A spin-1 Coulomb problem with spin–orbit coupling along one axis, in a Zeeman field

In effective atomic units, H = ½p² + S_yp_z − ½S_z − 1/r, with spin-1 matrices S. Enclose E, the lowest level with L_z = m = 0 and even parity under z → −z combined with 2S_z² − 1, in the 3D continuum.

Bounds are rounded outwards (lower ones down, upper ones up). Gaps and percentages come from the printed numbers.

Without the attraction, H₀ has the lowest band ½p² − √(p_z² + 0.5²). At its minimum the spin makes an angle with the field whose cosine is 0.5, and the energy is E₀ = −1²/2 − 0.5²/2 = −0.625.

Absorbing the coupling into a matrix gauge field costs at most 1/2, so the diamagnetic inequality gives E ≥ −0.5 − 0.5 − 0.5 = −1.5. Giving 0.25p² to the attraction puts its lowest level in this sector, n = 1, at −0.5/0.5. Then the band of H₀ − 0.25p² starts at −1²/1 − 0.5·0.5²/2 = −1.0625. Together, E ≥ −2.0625. From above, the trial function e^(−λr) with nℓ, spin = 1s, +1 has ⟨H⟩ = 0.5λ² − λ − 0.5, and λ = 1 gives E ≤ −1.

To prove E ≥ ε, show that H − ε has no negative eigenvalue. For a share t of the kinetic energy, write H − ε = [t(p² + λ²)/2 − 1/r] + W. The bracket is diagonal in the Sturmians, which are Coulomb functions with the common exponent λ and ⟨1/r⟩ = 1. Its entries are tλn − 1, with n = radial nodes + ℓ + 1, so only the first few are negative. If W ≥ 0, then W ≥ WP(PWP)⁻¹PW for any projector P (Aronszajn), and with P on a few Sturmians that leaves a finite matrix.

Now P takes all Sturmians with n ≤ N. The upper bound is Rayleigh–Ritz's in the same shells, with its own λ, and both are checked in interval arithmetic.
N | functions | λ | t | lower | upper | gap/binding | seconds, given λ
1 | 2 | 1.6 | 0.42 | −1.49 | −1.00 | 0.84 | 0.009
2 | 5 | 1.5 | 0.36 | −1.281 | −1.149 | 0.23 | 0.009
3 | 10 | 1.5 | 0.34 | −1.224 | −1.193 | 0.053 | 0.009
5 | 24 | 1.5 | 0.33 | −1.20915 | −1.20798 | 0.0020 | 0.01
7 | 44 | 1.5 | 0.33 | −1.208665 | −1.208627 | 6.5e-5 | 0.01
10 | 85 | 1.5 | 0.33 | −1.20865042 | −1.20865025 | 2.9e-7 | 0.02
The binding energy obeys 0.58365025 ≤ E₀ − E ≤ 0.58365042, and relative gaps use its lower end. The earlier lower bounds fall short of the best upper one by 50% (diamagnetic inequality) and 146% (shared kinetic energy).

Keeping only the lowest angular momenta, at N = 7 and the same λ, with t searched afresh:
max ℓ | its weight in ψ at N = 10 (uncertified) | lower | upper
0 | 0.7394 | −1.50 | −0.99
1 | 0.1892 | −1.276 | −1.152
2 | 0.0586 | −1.223 | −1.196
3 | 0.0101 | −1.2112 | −1.2060
4 | 0.0023 | −1.20908 | −1.20816

The best Ritz function's moments (uncertified), with the first trial's in brackets, are ⟨1/r⟩ ≈ 1.09 (1.00), ⟨r⟩ ≈ 1.35 (1.50), ⟨S_yp_z⟩ ≈ −0.609 (0) and ⟨S_z⟩ ≈ 0.716 (1.00).

Other levels, bounded the same way:
sector | level | lower | upper | level − E ≥ | ≤
m = 0, odd parity | 1 | −1.08007 | −1.08006 | 0.12858 | 0.12860
m = 1, even parity | 1 | −0.76295 | −0.76294 | 0.44570 | 0.44572
m = 1, odd parity | 1 | −0.75312 | −0.75311 | 0.45553 | 0.45555

Varying a factor on the coupling:
factor | E₀ | binding at least | at most
0.3 | −0.5 | 0.51214 | 0.51217
0.7 | −0.5 | 0.57993 | 0.57994
1 | −0.625 | 0.58365 | 0.58366
1.4 | −1.044 | 0.53090 | 0.53091
So the binding energy isn't monotonic in it.